Diffusion coefficient of a lattice gas whose particles have two internal states

Each site of an infinite chain is empty (0) or holds one particle, in state X or Y. Strings of adjacent sites change at these rates, which add where two rules make the same change:
X0 ⇌ 0X: 2 both ways
X ⇌ Y: 1/4 forward, 1/8 back
XY ⇌ YY: 1 forward, 1/2 back
YX ⇌ YY: 1 forward, 1/2 back
In equilibrium the sites are independent, and 0, X, Y have probabilities 2/5, 1/5, 2/5. Particles are conserved, so there is no gap: if nothing else is conserved, hydrodynamics predicts that a wave of small wave number k relaxes at the rate Dk². Bound the Green–Kubo coefficient D.

Bounds are rounded outwards (lower ones down, upper ones up). Percentages come from the printed bounds, and the one after “at least” is rounded down.

The density is 3/5, and the particle number's variance per site is χ = 6/25. By the Varadhan–Spohn formula, Dχ is the infimum of ΣPc(d + δG)². The sum is over the forward moves, of probability P, rate c and particle displacement d, and δG is the change in any weighted count G of local patterns. G = 0 gives Dχ ≤ (2/25)(2) = 4/25, so D ≤ 2/3.

Upper bounds. Let N count a pattern, with * for any site. Scaling one count optimally removes b²/A, where b = ΣPc·d·δG and A = ΣPc·δG². For G = N(XY) − N(YX), the flux Pc splits by (d, δG), apart from (0, 0), as (0, −1): 11/250, (0, 1): 11/250, (1, 0): 36/625, (1, 1): 48/625, (1, 2): 16/625. The distinct gains from a pattern of up to 3 sites that contains no 0, alone or less its mirror image:
G | b | A | D ≤
N(XY) | 8/125 | 91/500 | 0.5729
N(XXY) | 8/625 | 501/12500 | 0.6497
N(XYY) | 16/625 | 304/3125 | 0.6386
N(XY) − N(YX) | 16/125 | 167/625 | 0.4112
N(XXY) − N(YXX) | 16/625 | 772/15625 | 0.6114
N(XYY) − N(YYX) | 32/625 | 0.1580 | 0.5976
Together, N(XY) − N(YX), N(XXY) − N(YXX) and N(X*Y) − N(Y*X) have A = [[4175,235,−1200], [235,772,595], [−1200,595,3975]]/15625 and b = (16/125, 16/625, 0). The weights −A⁻¹b = (−0.493, −0.286, −0.106) remove b·A⁻¹b, and give D ≤ 0.3730.

Lower bounds. Take other reversible rates a, of either sign, on the same moves, such that forward minus backward rates in a window equal h(window less its last site) − h(window less its first). Then ΣPa·δG = 0 for every G, and Cauchy–Schwarz gives Dχ ≥ (ΣPad)²/Σ(Pa²/c).
With each rule padded to 2 sites (an odd extra site goes on the right), take a = 1 for X0→0X (c = 2), 1 for XY→YY (c = 5/4), −1 for YX→YY (c = 1), and otherwise 0. Here c counts only the rules as padded. Then h = [X], where brackets test a pattern. So Dχ ≥ (2/25)²/(23/125), and D ≥ 10/69.
With each rule padded to 3 sites (an odd extra site goes on the right), take a = 11 for X00→0X0 (c = 2), 11 for X0X→0XX (c = 2), 11 for X0Y→0XY (c = 2), 4 for 0XX→0YX (c = 1/4), 4 for 0XY→0YY (c = 1/4), −4 for XX0→XY0 (c = 1/4), −9 for YX0→YY0 (c = 5/4), −5 for YXX→YYX (c = 5/4), −5 for YXY→YYY (c = 5/4), 5 for XY0→YY0 (c = 1), 5 for XYX→YYX (c = 1), 5 for XYY→YYY (c = 1), and otherwise 0. Here c counts only the rules as padded. Then h = 11[X*] − 4[XX] − 4[XY] + 2[YX] + 2[YY]. So Dχ ≥ (22/25)²/(8731/625), and D ≥ 0.2309.

Optimizing over all patterns, or all such rates, within a window:
sites | independent choices of a | D ≥ | D ≤ | seconds
2 | 1 | 0.1449 | 0.4112 | <0.01
3 | 3 | 0.2310 | 0.3553 | <0.01
4 | 10 | 0.2838 | 0.3404 | 0.08
5 | 28 | 0.3104 | 0.3362 | 0.5
6 | 87 | 0.3192 | – | 0.8

So 0.3192 ≤ D ≤ 0.3362, a width of 5.1% of the upper bound. The uncorrelated estimate G = 0 is too high by at least 98%. With the same rates at other densities (a on 5 sites, G on 4):
density | bound from G = 0 | D ≥ | D ≤
1/7 | 0.6667 | 0.5405 | 0.5638
1/3 | 0.6667 | 0.4230 | 0.4553
9/11 | 0.6667 | 0.2423 | 0.2671
27/29 | 0.6667 | 0.2121 | 0.2342